OHe⁹⁺ at a bond length of 2, lowest δ state: a two-sided bound from Temple's inequality, and the terms that raise the lower bound

An electron moves around two fixed nuclei on the z axis: A, of charge 8, at z = −1, and B, of charge 2, at z = 1. Its distances are a from A and b from B. E is the lowest level with angular momentum 2 about the z axis. In atomic units, without the constant Coulomb energy between A and B,
  H = −∇²/2 + V, with V = −8/a − 2/b.
The task is to bound E from both sides, without a basis set. Proved bounds are rounded outwards at each step, starting from unrounded values. The window and the final percentages come from the printed energies, and a number after “at most” is rounded up.

Use the prolate spheroidal coordinates λ = (a + b)/2 and μ = (a − b)/2, and let p = λ² − μ², so that λ ≥ 1, −1 ≤ μ ≤ 1 and V = 6μ/p − 10λ/p. The lowest state is unique and has no nodes beyond those that its symmetry forces, so it is χ times a function of λ and μ, where χ = (x + iy)². As ∇²χ = 0, ∇²(χf) = χΔf, where Δf = ∇²f + 2∇χ·∇f/χ. Then
  |∇λ|² = (λ² − 1)/p, |∇μ|² = (1 − μ²)/p, ∇λ·∇μ = 0, Δλ = 6λ/p, Δμ = −6μ/p.

Let E₁ be the next level among states of this form, or the start of their continuum if there is none. On these states (H − E)(H − E₁) ≥ 0, as no level lies between. For a trial state with mean ⟨H⟩ < E₁ and variance σ² = ⟨H²⟩ − ⟨H⟩², that gives
  ⟨H⟩ − σ²/(E₁ − ⟨H⟩) ≤ E ≤ ⟨H⟩ (Temple's inequality).
E₁ may be replaced by a proved lower bound that is still above ⟨H⟩, but not by a variational estimate, which is too high. So first bound E₁ from below.

Give the nuclei shares κ₁ and κ₂ of the kinetic energy, with κ₁ + κ₂ = 1. The two parts are hydrogen-like, with levels −32/(κ₁n²) and −2/(κ₂n²) for n ≥ 3. At the best split, these add up to −(8/n₁ + 2/n₂)²/2. By Weyl's inequality, n₁ = n₂ = 3 bounds the lowest level, and n₁ = 4, n₂ = 3 the second. This proves E₁ ≥ −32/9 ≥ −3.56.

That argument ignores how much the two nuclei's lowest orbitals overlap. The Birman–Schwinger principle uses it. Let T = (k² − ∇²)/2. The eigenvalues of T⁻¹(1/a) are 1/(kn) for n ≥ 3, and the largest belongs to the Sturmian χ exp(−ka). So in the inner product ⟨f|T|g⟩,
  kT⁻¹(8/a + 2/b) ≤ 5/2 + (8Π₁ + 2Π₂)/12,
where Π₁ and Π₂ project on the two nuclei's Sturmians. Their overlap is O = (1 + w + 2w²/5 + w³/15) exp(−w), with w = 2k, so the second largest eigenvalue of 8Π₁ + 2Π₂ is Λ = 5 − √(9 + 16O²). At most one level lies below −k²/2 if 5/2 + Λ/12 ≤ k. Iterate, working from unrounded values and rounding k up:
  k | O | Λ | 5/2 + Λ/12
  2.67 | 0.1338 | 1.9526 | 2.6627
The condition holds at k = 2.67, which proves E₁ ≥ −3.57.

The better of these is E₁ ≥ −3.56. Now take ψ = χP exp(−S). For any function g,
  H(χg exp(−S)) = χ(Wg + ∇S·∇g − Δg/2) exp(−S), with W = V + ΔS/2 − |∇S|²/2.
The variance is the mean square of Hψ/ψ − ⟨H⟩, the deviation of the local energy. Each round shows how much of it lies in a few regions, but chooses its term by scanning a fixed list of 13 terms for P and 3 for S, with S limited to three terms in all. A constant in a denominator is tried at two values, and the better is used. Terms are ranked by the lower bound that they give. The best term, one of the next four, the one with the lowest ⟨H⟩ and a few drawn at random are shortlisted and optimized more thoroughly, and the best of them is kept. A large variational calculation, which is no part of the proof, is done first to set the regions and the constants, to measure gains and to judge when to stop.
The tables below are only computed. Those of the shortlists use unrounded values, and leave out near-ties with the best. For each state that is kept, P is optimized again after S is rounded, and ⟨H⟩ and σ² are enclosed by quadrature with rigorous error bounds.

Start with S = 2.82λ + 2.48μ and P = 1. The local energy is
  W = −3.9762(λ² − 1)/p − 3.0752(1 − μ²)/p − 1.54λ/p − 1.44μ/p,
so its mean and variance follow from those of its terms, which are shown rounded:
  term | mean | covariances with the terms so far
  (λ² − 1)/p | 0.7253559 | 0.023569
  (1 − μ²)/p | 0.2746441 | −0.023569, 0.023569
  λ/p | 0.6818345 | −0.019894, 0.019894, 0.048237
  μ/p | −0.2270392 | 0.005647, −0.005647, −0.037643, 0.038214
Then ⟨H⟩ ≈ −4.451834 and σ² ≤ 0.00527. Temple's correction is at most 0.00527/0.891 ≤ 0.00592, which proves −4.45776 ≤ E ≤ −4.45183.

Round 1. Of five regions, which may overlap, those with the most variance are:
  region | probability | share of σ² | mean deviation there
  b < 1 | under 0.5% | 20% | −0.74
  λ > 2.43 | 8% | 9% | 0.073
  μ > −0.1 | 7% | 65% | −0.16
With S = αλ + βμ, some shortlisted terms for P have these values of ∇S·∇g − Δg/2:
  g = λμ: (−αμ + βλ + αλ²μ − βλμ²)/p
  g = μ²: (−1 + 2βμ + 7μ² − 2βμ³)/p
  g = 1/(3 + λ): (α(1 − λ²)/(3 + λ)² + 3λ/(3 + λ)² + (1 − λ²)/(3 + λ)³)/p
  g = λ³: (3λ − 3αλ² − 12λ³ + 3αλ⁴)/p
With all the parameters optimized again for each shortlisted term:
  term | its coefficient | ⟨H⟩ | σ² | lower bound
  λμ in P | −0.026 | −4.451686 | 0.00531 | −4.45765
  μ² in P | 0.18 | −4.453341 | 0.00105 | −4.45452
  1/(3 + λ) in P | −1.6 | −4.452206 | 0.00437 | −4.45710
  λ³ in P | −0.0040 | −4.452182 | 0.00453 | −4.45726
  μ³ in S | 0.073 | −4.452834 | 0.00278 | −4.45595
Keep μ² in P. Rounded, S = 2.824λ + 2.27μ and P = 1 + 0.17μ².
Then ⟨H⟩ ≈ −4.453330 and σ² ≤ 0.00108. Temple's correction is at most 0.00108/0.893 ≤ 0.00121, which proves −4.45454 ≤ E ≤ −4.45332.

Round 2. Of five regions, which may overlap, those with the most variance are:
  region | probability | share of σ² | mean deviation there
  λ > 2.43 | 8% | 38% | 0.068
  μ < −0.8 | 11% | 13% | within ±0.0005
  μ > −0.1 | 8% | 18% | 0.003
With S = αλ + βμ, some shortlisted terms for P have these values of ∇S·∇g − Δg/2:
  g = λμ²: (−λ − αμ² + 2βλμ + 4λμ² + αλ²μ² − 2βλμ³)/p
  g = μ⁴: (−6μ² + 4βμ³ + 18μ⁴ − 4βμ⁵)/p
  g = 1/(1 + λ): (α(1 − λ²)/(1 + λ)² + 3λ/(1 + λ)² + (1 − λ²)/(1 + λ)³)/p
  g = λ: (−α − 3λ + αλ²)/p
  g = μ³: (−3μ + 3βμ² + 12μ³ − 3βμ⁴)/p
With all the parameters optimized again for each shortlisted term:
  term | its coefficient | ⟨H⟩ | σ² | lower bound
  λμ² in P | no gain (meaning under about 1% of what is left to gain)
  μ³ in S | −0.027 | −4.4533638 | 9.43×10⁻⁴ | −4.454419
  μ⁴ in P | −0.018 | −4.4533544 | 9.94×10⁻⁴ | −4.454468
  1/(1 + λ) in P | −0.45 | −4.4536307 | 2.08×10⁻⁴ | −4.453864
  λ in P | 0.42 | −4.4535548 | 4.53×10⁻⁴ | −4.454062
  μ³ in P | 0.039 | −4.4533665 | 9.28×10⁻⁴ | −4.454405
Keep 1/(1 + λ) in P. Rounded, S = 2.91λ + 2.27μ and P = 1 + 0.14μ² − 0.46/(1 + λ).
Then ⟨H⟩ ≈ −4.4536337 and σ² ≤ 2.08×10⁻⁴. Temple's correction is at most 2.08×10⁻⁴/0.893 ≤ 2.33×10⁻⁴, which proves −4.453867 ≤ E ≤ −4.453633.

Round 3. Of five regions, which may overlap, those with the most variance are:
  region | probability | share of σ² | mean deviation there
  a < 0.6 | 5% | 12% | 0.007
  b < 1 | under 0.5% | 43% | −0.13
  μ > −0.1 | 8% | 65% | 0.003
With S = αλ + βμ, some shortlisted terms for P have these values of ∇S·∇g − Δg/2:
  g = μ²/λ: (−1/λ + μ²/λ³ + αμ²/λ² + 2βμ/λ + 9μ²/λ − αμ² − 2βμ³/λ)/p
  g = λ²: (1 − 2αλ − 7λ² + 2αλ³)/p
With all the parameters optimized again for each shortlisted term:
  term | its coefficient | ⟨H⟩ | σ² | lower bound
  μ³ in P | 0.031 | −4.4536563 | 8.37×10⁻⁵ | −4.453750
  μ²/λ in P | −0.023 | −4.4536437 | 1.73×10⁻⁴ | −4.453838
  λ² in P | −0.010 | −4.4536452 | 1.70×10⁻⁴ | −4.453835
  λμ in P | −0.025 | −4.4536373 | 1.52×10⁻⁴ | −4.453807
Keep μ³ in P. Rounded, S = 2.91λ + 2.256μ and P = 1 + 0.18μ² − 0.46/(1 + λ) + 0.03μ³.
Then ⟨H⟩ ≈ −4.45365773 and σ² ≤ 8.32×10⁻⁵. Temple's correction is at most 8.32×10⁻⁵/0.893 ≤ 9.32×10⁻⁵, which proves −4.4537510 ≤ E ≤ −4.4536577.

Round 4. Of five regions, which may overlap, those with the most variance are:
  region | probability | share of σ² | mean deviation there
  b < 1 | under 0.5% | 23% | −0.033
  μ < −0.8 | 11% | 23% | −0.009
  μ > −0.1 | 8% | 42% | 0.008
With S = αλ + βμ, some shortlisted terms for P have these values of ∇S·∇g − Δg/2:
  g = μ⁶: (−15μ⁴ + 6βμ⁵ + 33μ⁶ − 6βμ⁷)/p
With all the parameters optimized again for each shortlisted term:
  term | its coefficient | ⟨H⟩ | σ² | lower bound
  μ²/λ in P | −0.023 | −4.45366668 | 5.22×10⁻⁵ | −4.4537251
  μ⁶ in P | 0.0095 | −4.45365904 | 6.30×10⁻⁵ | −4.4537296
  μ² in S | −0.16 | −4.45367061 | 2.45×10⁻⁵ | −4.4536980
  λ in P | −0.073 | −4.45366922 | 4.48×10⁻⁵ | −4.4537194
  λμ² in P | 0.013 | −4.45366766 | 4.99×10⁻⁵ | −4.4537235
Keep μ² in S. Rounded, S = 2.91λ + 2.26μ − 0.16μ² and P = 1 + 0.054μ² − 0.44/(1 + λ) + 0.0457μ³.
Then ⟨H⟩ ≈ −4.45367030 and σ² ≤ 2.54×10⁻⁵. Temple's correction is at most 2.54×10⁻⁵/0.893 ≤ 2.85×10⁻⁵, which proves −4.4536989 ≤ E ≤ −4.4536703.

Round 5. Of five regions, which may overlap, those with the most variance are:
  region | probability | share of σ² | mean deviation there
  b < 1 | under 0.5% | 26% | −0.018
  λ > 2.43 | 7% | 24% | 0.0072
  μ > −0.1 | 8% | 44% | 0.003
With S = αλ + βμ + γμ², some shortlisted terms for P have these values of ∇S·∇g − Δg/2:
  g = λ: (−α − 3λ + αλ²)/p
  g = λ²: (1 − 2αλ − 7λ² + 2αλ³)/p
  g = μ⁴: (−6μ² + 4βμ³ + 18μ⁴ + 8γμ⁴ − 4βμ⁵ − 8γμ⁶)/p
  g = μ⁶: (−15μ⁴ + 6βμ⁵ + 33μ⁶ + 12γμ⁶ − 6βμ⁷ − 12γμ⁸)/p
  g = μ⁵: (5(5μ⁵ − 2μ³) + 5β(μ⁴ − μ⁶) + 10γ(μ⁵ − μ⁷))/p
With all the parameters optimized again for each shortlisted term:
  term | its coefficient | ⟨H⟩ | σ² | lower bound
  λ in P | −0.092 | −4.45367354 | 1.55×10⁻⁵ | −4.4536909
  λ² in P | −0.0072 | −4.45367348 | 1.51×10⁻⁵ | −4.4536904
  μ⁴ in P | 0.016 | −4.45367238 | 1.06×10⁻⁵ | −4.4536842
  μ⁶ in P | 0.0061 | −4.45367194 | 1.48×10⁻⁵ | −4.4536885
  μ⁵ in P | −0.0087 | −4.45367188 | 1.54×10⁻⁵ | −4.4536891
Keep μ⁴ in P, although λ in P gives a lower ⟨H⟩. Rounded, S = 2.91λ + 2.263μ − 0.17μ² and P = 1 + 0.05μ² − 0.435/(1 + λ) + 0.0676μ³ + 0.0161μ⁴.
Then ⟨H⟩ ≈ −4.45367242 and σ² ≤ 1.08×10⁻⁵. Temple's correction is at most 1.08×10⁻⁵/0.893 ≤ 1.21×10⁻⁵, which proves −4.4536846 ≤ E ≤ −4.4536724.
The last table's best bound is within the search's tolerance of the large calculation's E, so stop here.

The window is 1.2×10⁻⁵ wide, at most 2.8×10⁻⁶ of the binding energy below the continuum for this symmetry at 0. The large variational calculation gives E ≈ −4.4536753 and E₁ ≤ −2.9 (computed). So 76% of the window lies below E, and a better bound on E₁ could cut Temple's correction by at most 43%.